Is there a gap in a qutrit chain with the moves 01 ↔ 10 and 12 ↔ 21?

Each site of an infinite chain has the states |0⟩, |1⟩, |2⟩, and H = Σhᵢ, where hᵢ acts on 2 consecutive sites as P₁ + P₂ + P₃, with orthogonal projectors on
P₁: |01⟩ − |10⟩
P₂: 3|12⟩ − |21⟩
P₃: |22⟩
Bound Δ, the infimum of the positive spectrum over all finite defects and domain walls between zero-energy states.

All bounds are rounded outwards (lower ones down, upper ones up).

The moves conserve the counts N(1) and N(2). Up to period 3, the repeating patterns on which no term acts are 0, 1, 02 and 002.

On 3 sites, h₁+h₂ splits the strings on which it acts into connected classes:
001 010 100 (and 1 more with this spectrum): [[1,−1,0], [−1,2,−1], [0,−1,1]]/2, eigenvalues 0, 1/2, 3/2
012 021 102: [[14,−3,−5], [−3,1,0], [−5,0,5]]/10, characteristic polynomial x(20x² − 40x + 11), eigenvalues 0, (10 − 3√5)/10, (10 + 3√5)/10
022 (and 1 more with this spectrum): 1
112 121 211: [[9,−3,0], [−3,10,−3], [0,−3,1]]/10, eigenvalues 0, 7/10, 13/10
120 201 210: [[9,0,−3], [0,5,−5], [−3,−5,6]]/10, characteristic polynomial x(20x² − 40x + 19), eigenvalues 0, (10 − √5)/10, (10 + √5)/10
122 212 221: [[19,−3,0], [−3,10,−3], [0,−3,11]]/10, eigenvalues 7/10, 13/10, 2
222: 2

Lower bounds. Let εₘ be the least nonzero level of m consecutive terms with open ends. Terms more than 1 apart commute, so their products are ≥ 0, and ‖h‖ ≤ 1. Squaring the block and adding its translates, as Knabe did, then gives Δ ≥ (mεₘ − 1)/(m − 1), which no length below makes positive. A semidefinite program also looks for a γ for which H² − γH splits into positive m-term pieces and positive distant products, so Δ ≥ γ.
m | largest matrix | εₘ ≥ | in the class of | unknowns in the program | γ | seconds
2 | 3 | 0.3291 | 012 | 3 | none | 0.02
3 | 6 | 0.1633 | 0012 | 24 | none | 0.04
4 | 10 | 0.0992 | 00012 | 146 | none | 0.1
5 | 20 | 0.0676 | 000012 | – | not run | 0.07
6 | 35 | 0.0492 | 0000112 | – | not run | 0.2
7 | 70 | 0.0361 | 00000112 | – | not run | 0.6

Upper bounds. H maps a finite defect in such patterns only to other shapes and positions of it, and any positive level among these is at least Δ (z is the Bloch phase per step, tried at ±1). A search of hundreds of defects for low levels gave these examples:
- …111 2 111… only hops, in steps of 1. On it 10H = 10 − 3z − 3z⁻¹. At z = 1 this is 2/5.
- …0202 1 0202… and …2020 1 2020… form a closed class, which travels in steps of 2. On it 10H = [[6,−3−5z⁻¹], [−3−5z,14]]. At z = 1 the lowest level is (5 − 2√5)/5 ≤ 0.1056.
- …000 1 000… only hops, in steps of 1. On it 2H = 2 − z − z⁻¹. Its rank is 0 at z = 1 but 1 at z = −1. So a band rises continuously from zero, as about 0.50 times the squared change in wave number.

Hence Δ = 0, and no block of any length could give a positive bound.